Exactly solvable pieces for the spin-1/2 Heisenberg model on a 1/4-depleted triangular lattice, J = (−1/4, 1, 1)

Spins 1/2 sit on an infinite triangular lattice with 1/4 of its sites removed. Its 2D cell has three sites (A1, A2, B), and B(1,0) is B shifted by (1,0) cells. Each cell's six bonds form three symmetry classes:
class 1, J₁ = −1/4: A1–B, A1–B(1,0), A2–B, A2–B(1,0) (making one-dimensional strands)
class 2, J₂ = 1: A1–A2(0,−1) (making dimers)
class 3, J₃ = 1: A1–A2 (making dimers)
H = Σ J Sᵢ·Sⱼ counts each bond once, with ħ = 1. Bound the ground-state energy per site, e.

Decimal bounds are rounded outwards (lower ones down, upper ones up). Gaps and percentages come from the printed numbers.

Let cₖ be the mean of ⟨S·S⟩ over class k. The classes have 4/3, 1/3 and 1/3 bonds per site, so e = −(1/3)c₁ + (1/3)c₂ + (1/3)c₃. An operator inequality on a small piece, averaged over its symmetry copies, constrains c₁, c₂ and c₃ in any state. Minimizing e under such constraints gives a lower bound. A piece's sites are numbered as listed, and a sum of spins shares its letter with its quantum number.

Single bonds allow −3/4 ≤ c₁, c₂, c₃ ≤ 1/4, so e ≥ −7/12, with the optimum c = (1/4, −3/4, −3/4).

Stars.
(a) On the two-arm star {A1, A2, A2(0,−1)}, K = S₂+S₃ and T = S₁+K give S₁·K = (1/2)T(T+1) − (1/2)K(K+1) − 3/8, with minimum −1 at (K, T) = (1, 1/2) (next 0 at (0, 1/2), then 1/2 at (1, 3/2)). Its bonds 1–3 (class 2) and 1–2 (class 3) give c₂ + c₃ ≥ −1, which the last optimum's −3/2 violates.
By c₁ ≤ 1/4 and (a), e = (1/3)(−c₁) + (1/3)(c₂ + c₃) ≥ −1/12 − 1/3 = −5/12, now at c = (1/4, −1/4, −3/4).

Simplices gain nothing, as c = (1/4, −1/4, −3/4) still satisfies the one inequality kept for these pieces: 2c₁ + c₃ ≥ −3/4, from equal weights on the triangle {A1, A2, B}.

Complete multipartite pieces gain nothing, as c = (1/4, −1/4, −3/4) still satisfies the one inequality kept for these pieces: 4c₁ ≥ −2, from equal weights on the square {A1, A2, B, B(1,0)} (opposite corners first).

Pieces with weighted inner bonds.
(b) On the triangle {B, A1, A2}, K = S₂+S₃ and T = S₁+K give −2S₁·K + S₂·S₃ = −T(T+1) + (3/2)K(K+1), with minimum −3/4 at (K, T) = (0, 1/2) and (1, 3/2) (next 9/4 at (1, 1/2)). Its bonds 1–2, 1–3 (class 1) and 2–3 (class 3), counted with their weights, give −4c₁ + c₃ ≥ −3/4, which the last optimum's −7/4 violates.
By c₂ ≥ −3/4, (a) and (b), e = (1/12)c₂ + (1/4)(c₂ + c₃) + (1/12)(−4c₁ + c₃) ≥ −1/16 − 1/4 − 1/16 = −3/8, now at c = (1/8, −3/4, −1/4).

Trial states give upper bounds.
Point the spins in a plane, with A1 at 0°, A2 at 150°, B at 75°, and turn them by 0° and 330° per cell along the two axes. Then c₁ = (1/4)cos 75°, c₂ = (1/4)cos 180° and c₃ = (1/4)cos 150°, so e ≤ −0.1770.
Put A2 down and A1 and B up in every cell. Then 2 of 4, 1 of 1 and 1 of 1 bonds are antiparallel, so c = (0, −1/4, −1/4) and e ≤ −1/6 < −0.1666.
On each antiparallel bond of class 2 or 3, with i up and j down, now apply exp(−2iθ SˣᵢSʸⱼ), and write s = sin θ, u = cos θ. These gates commute, and a partner of spin S shortens a site's mean spin by u^(2S). Summing 2S over a site's partners gives m = 2 (A1, A2) and 0 (B). With g = uᵐ⁻¹, a gated bond's ⟨S·S⟩ is multiplied by gᵢgⱼ + s(gᵢ + gⱼ), and any other's by u^(2S) for each partner that its ends don't share:
  c₁ = 0
  c₂ = −(1/4)u² − (1/2)su
  c₃ = −(1/4)u² − (1/2)su
At s = 0.53, c ≈ (0, −0.4045, −0.4045) and e ≤ −0.2696.
Or isolate the bond {A1, A2}, repeated in every cell, and leave the other spin unpolarized. Rotation-averaged ground states make all other bonds vanish. So e ≤ (−3/4)/3 = −1/4 = −0.25.

Each row keeps the pieces above it, except in the last column. Gaps run from the exact fractions above to the −0.2696 of the gated state, relative to its magnitude.
pieces added | inequalities kept for these pieces (the strongest for each left side) | e ≥ | gap | e ≥ from these and single bonds
single bonds | 6 | −0.5834 | 116% | −0.5834
stars | 8 | −0.4167 | 55% | −0.4167
simplices | 1 | −0.4167 | 55% | −0.5834
complete multipartite pieces | 1 | −0.4167 | 55% | −0.5834
pieces with weighted inner bonds | 16 | −0.3750 | 39% | −0.4319
The last column also rests on:
  3c₁ + 2c₂ + 2c₃ ≥ −9/4, from weights 2 (1–2, 1–3, 1–4) and 1 (3–4) on the tailed triangle {A1, A2(0,−1), A2, B}
  for pieces with weighted inner bonds, e = (5/33)c₂ + (5/33)(−4c₁ + c₃) + (1/11)(3c₁ + 2c₂ + 2c₃) ≥ −5/44 − 5/44 − 9/44 = −19/44
Of the inequalities kept in all rows together, 21 aren't printed above, as no bound in the table needs them.

So −0.3750 ≤ e ≤ −0.2696. The gated state leaves slack 0.3455 in c₂ ≥ −3/4, 0.1910 in (a) and 0.3455 in (b). Multiplied by 1/12, 1/4 and 1/12, that is 27%, 45% and 27% of the gap of 0.1054 (99% in all, owing to rounding). With e ≤ −0.2696, single bonds and the lettered inequalities force −0.192 ≤ c₁ ≤ 0.231; c₂ ≤ −0.058; c₃ ≤ 0.172.

Varying J₃ alone needs no new inequality. The bound is then a broken line:
J₃ | optimal c | e ≥
0 to 1/4 | (1/4, −3/4, 1/4) | −1/3 + (1/12)J₃
1/4 to 5/4 | (1/8, −3/4, −1/4) | −7/24 − (1/12)J₃
5/4 to 2 | (0, −1/4, −3/4) | −1/12 − (1/4)J₃